Bounds on CH₃⁷⁺ (line with spacings R, 2R and R, R = 1 bohr) carried over from other molecules

Two electrons move in the continuum around fixed nuclei: H(1), C, H(2) and H(3) lie on a line in that order, with spacings R, 2R and R, where R = 1. In atomic units Ĥ = h₁ + h₂ + 1/r₁₂, with h = −∇²/2 − 1/r_H(1) − 6/r_C − 1/r_H(2) − 1/r_H(3). Energies omit the nuclear repulsion, 1/1 + 6/1 + 6/2 + 1/3 + 6/3 + 1/4 ≈ 12.583. The point group is C∞v, of whose rotations about the z axis only multiples of 45° are used to sort the states. How well do certified results for other charges and sizes bound the energy E of its lowest singlet and triplet, with no new integral?

Bounds are rounded outwards (lower ones down, upper ones up), with L/κ and its weighted sum rounded down and the cost of missing charge up. Percentages come from the printed numbers.

Let another molecule have the certified lower bound L, and fit on some of these centres when enlarged κ times. Scaling gives κT − ΣZ/r + 1/r₁₂ ≥ L/κ with its charges Z, where T is the kinetic energy. From a library of solved molecules of comparable charge and size, a linear program picks some, with weights w that use no more repulsion than Ĥ has (Σw ≤ 1), and leave a share t = 1 − Σwκ ≥ 0 of T. If charges totalling z are missing once w is rounded down, they and tT are bounded like a hydrogenic atom, which costs z²/t for singlets and 5z²/(8t) for triplets. Then E is at least Σ wL/κ less that cost. Each row names a molecule, its charges and the centres that it is put on, and κ is the first two centres' distance here over that in the molecule (rounded up if irrational).

singlets of diatomics | L | κ | Z at H(1) | Z at C | Z at H(2) | Z at H(3) | L/κ | w
BeLi⁵⁺ (4, 3) on C, H(1) | −16.677 | 1/2 = 0.5 | 3 | 4 | 0 | 0 | −33.354 | 0.036
BH⁴⁺ (5, 1) on C, H(2) | −22.698 | 2/3 = 2/3 | 0 | 5 | 1 | 0 | −34.047 | 0.263
BLi⁶⁺ (5, 3) on C, H(2) | −24.434 | 2/2.5 = 0.8 | 0 | 5 | 3 | 0 | −30.543 | 0.245
NH⁶⁺ (7, 1) on C, H(3) | −45.582 | 3/2.5 = 1.2 | 0 | 7 | 0 | 1 | −37.985 | 0.215
N₂¹²⁺ (7, 7) on C, H(3) | −57.682 | 3/1.5 = 2 | 0 | 7 | 0 | 7 | −28.841 | 0.112
ON¹³⁺ (8, 7) on C, H(1) | −73.250 | 1/1 = 1 | 7 | 8 | 0 | 0 | −73.250 | 0.127
weighted sum |  | 599/600 | 0.997 | 5.989 | 0.998 | 0.999 | −38.3379 | 0.998

With z = 0.003 + 0.011 + 0.002 + 0.001 and t = 1/600, E ≥ −38.3379 − 0.1734 = −38.5113.

singlets of up to three centres | L | κ | Z at H(1) | Z at C | Z at H(2) | Z at H(3) | L/κ | w
CH₂⁶⁺ (1, 1, 6) on H(3), H(2), C | −34.074 | 1/1 = 1 | 0 | 6 | 1 | 1 | −34.074 | 0.526
BHeH⁶⁺ (2, 1, 5) on H(3), H(2), C | −24.367 | 1/1 = 1 | 0 | 5 | 1 | 2 | −24.367 | 0.236
BLi⁶⁺ (5, 3) on C, H(2) | −24.434 | 2/2.5 = 0.8 | 0 | 5 | 3 | 0 | −30.543 | 0.078
NC¹¹⁺ (7, 6) on C, H(1) | −56.939 | 1/1 = 1 | 6 | 7 | 0 | 0 | −56.939 | 0.105
ON¹³⁺ (8, 7) on C, H(1) | −73.250 | 1/1 = 1 | 7 | 8 | 0 | 0 | −73.250 | 0.052
weighted sum |  | 0.9814 | 0.994 | 5.877 | 0.996 | 0.998 | −35.8435 | 0.997

With z = 0.006 + 0.123 + 0.004 + 0.002 and t = 0.0186, E ≥ −35.8435 − 0.9799 = −36.8234.

singlets of up to four centres | L | κ | Z at H(1) | Z at C | Z at H(2) | Z at H(3) | L/κ | w
BHeH⁶⁺ (2, 1, 5) on H(3), H(2), C | −24.367 | 1/1 = 1 | 0 | 5 | 1 | 2 | −24.367 | 0.026
BH₃⁶⁺ (1, 5, 1, 1) on H(1), C, H(2), H(3) | −24.967 | 1/1.25 = 0.8 | 1 | 5 | 1 | 1 | −31.209 | 0.946
NeBe¹²⁺ (10, 4) on C, H(1) | −110.082 | 1/0.5 = 2 | 4 | 10 | 0 | 0 | −55.041 | 0.008
FHe⁹⁺ (9, 2) on C, H(1) | −82.228 | 1/0.6 = 5/3 | 2 | 9 | 0 | 0 | −49.337 | 0.008
FLi¹⁰⁺ (9, 3) on C, H(2) | −80.335 | 2/1.25 = 1.6 | 0 | 9 | 3 | 0 | −50.210 | 0.008
weighted sum |  | 6187/7500 | 0.994 | 5.084 | 0.996 | 0.998 | −31.3940 | 0.996

With z = 0.006 + 0.916 + 0.004 + 0.002 and t = 1313/7500, E ≥ −31.3940 − 4.9192 = −36.3132. From above, the library's best singlet trial function for this shape, that of BH₃⁶⁺ (1, 5, 1, 1) on H(1), C, H(2), H(3), with κ = 0.8, has T ≤ 22.024, 1/r₁₂ ≤ 2.814 and Σ1/r ≥ 1.606 at H(1), 9.373 at C, 0.798 at H(2) and 0.532 at H(3), so E ≤ 22.024/0.8² + (2.814 − 1.606 − 6·9.373 − 0.798 − 0.532)/0.8 ≤ −36.037.

triplets of diatomics | L | κ | Z at H(1) | Z at C | Z at H(2) | Z at H(3) | L/κ | w
BHe⁵⁺ (5, 2) on C, H(2) | −17.010 | 2/2.5 = 0.8 | 0 | 5 | 2 | 0 | −21.263 | 2/7
BLi⁶⁺ (5, 3) on C, H(2) | −19.815 | 2/2.5 = 0.8 | 0 | 5 | 3 | 0 | −24.769 | 5/42
BLi⁶⁺ (5, 3) on C, H(3) | −19.815 | 3/2.5 = 1.2 | 0 | 5 | 0 | 3 | −16.513 | 1/3
OB¹¹⁺ (8, 5) on C, H(1) | −56.676 | 1/1 = 1 | 5 | 8 | 0 | 0 | −56.676 | 1/21
FLi¹⁰⁺ (9, 3) on C, H(2) | −55.059 | 2/1.25 = 1.6 | 0 | 9 | 3 | 0 | −34.412 | 1/42
FBe¹¹⁺ (9, 4) on C, H(1) | −61.077 | 1/1 = 1 | 4 | 9 | 0 | 0 | −61.077 | 4/21
weighted sum |  | 1 | 1 | 6 | 1 | 1 | −29.6801 | 1

No charge is missing, so E ≥ −29.6801.

triplets of up to three centres | L | κ | Z at H(1) | Z at C | Z at H(2) | Z at H(3) | L/κ | w
CH₂⁶⁺ (1, 1, 6) on H(3), H(2), C | −23.309 | 1/1 = 1 | 0 | 6 | 1 | 1 | −23.309 | 0.375
BHeH⁶⁺ (1, 5, 2) on H(1), C, H(2) | −19.089 | 1/1 = 1 | 1 | 5 | 2 | 0 | −19.089 | 0.062
BHeH⁶⁺ (2, 1, 5) on H(3), H(2), C | −18.208 | 1/1 = 1 | 0 | 5 | 1 | 2 | −18.208 | 0.312
BLi⁶⁺ (5, 3) on C, H(2) | −19.815 | 2/2.5 = 0.8 | 0 | 5 | 3 | 0 | −24.769 | 0.046
OB¹¹⁺ (8, 5) on C, H(1) | −56.676 | 1/1 = 1 | 5 | 8 | 0 | 0 | −56.676 | 0.187
FLi¹⁰⁺ (9, 3) on C, H(2) | −55.059 | 2/1.25 = 1.6 | 0 | 9 | 3 | 0 | −34.412 | 0.015
weighted sum |  | 0.9968 | 0.997 | 5.981 | 0.994 | 0.999 | −27.8593 | 0.997

With z = 0.003 + 0.019 + 0.006 + 0.001 and t = 0.0032, E ≥ −27.8593 − 0.1643 = −28.0236.

triplets of up to four centres | L | κ | Z at H(1) | Z at C | Z at H(2) | Z at H(3) | L/κ | w
BeH₃⁵⁺ (1, 4, 1, 1) on H(1), C, H(2), H(3) | −12.395 | 1/1.25 = 0.8 | 1 | 4 | 1 | 1 | −15.494 | 0.045
BH₃⁶⁺ (1, 5, 1, 1) on H(1), C, H(2), H(3) | −17.891 | 1/1.25 = 0.8 | 1 | 5 | 1 | 1 | −22.364 | 0.954
weighted sum |  | 0.7992 | 0.999 | 4.95 | 0.999 | 0.999 | −22.0325 | 0.999

With z = 0.001 + 1.05 + 0.001 + 0.001 and t = 0.2008, E ≥ −22.0325 − 3.4513 = −25.4838. From above, the library's best triplet trial function for this shape, that of BH₃⁶⁺ (1, 5, 1, 1) on H(1), C, H(2), H(3), with κ = 0.8, has T ≤ 15.030, 1/r₁₂ ≤ 0.958 and Σ1/r ≥ 2.255 at H(1), 6.086 at C, 0.703 at H(2) and 0.486 at H(3), so E ≤ 15.030/0.8² + (0.958 − 2.255 − 6·6.086 − 0.703 − 0.486)/0.8 ≤ −25.268.

Solving this system directly shows the losses. In brackets is each bound's distance from the direct upper bound, relative to the ionization energy (the ion's ground energy, from a separate trial function, less this level's upper bound: −19.834 + 36.075 = 16.241 for ¹Σ⁺, −19.834 + 25.316 = 5.482 for ³Σ⁺):

spin | direct enclosure | direct, without electron repulsion | carried lower bounds | carried upper bound
singlet | [−36.0754550, −36.0754376] | −39.680 (22%) | −38.5113 (15%), −36.8234 (4.6%), −36.3132 (1.5%) | −36.037 (0.24%)
triplet | [−25.31832, −25.31658] | −26.569 (23%) | −29.6801 (80%), −28.0236 (49%), −25.4838 (3.1%) | −25.268 (0.89%)

The carried bounds alone put the triplet at least 10.5532 above the singlet.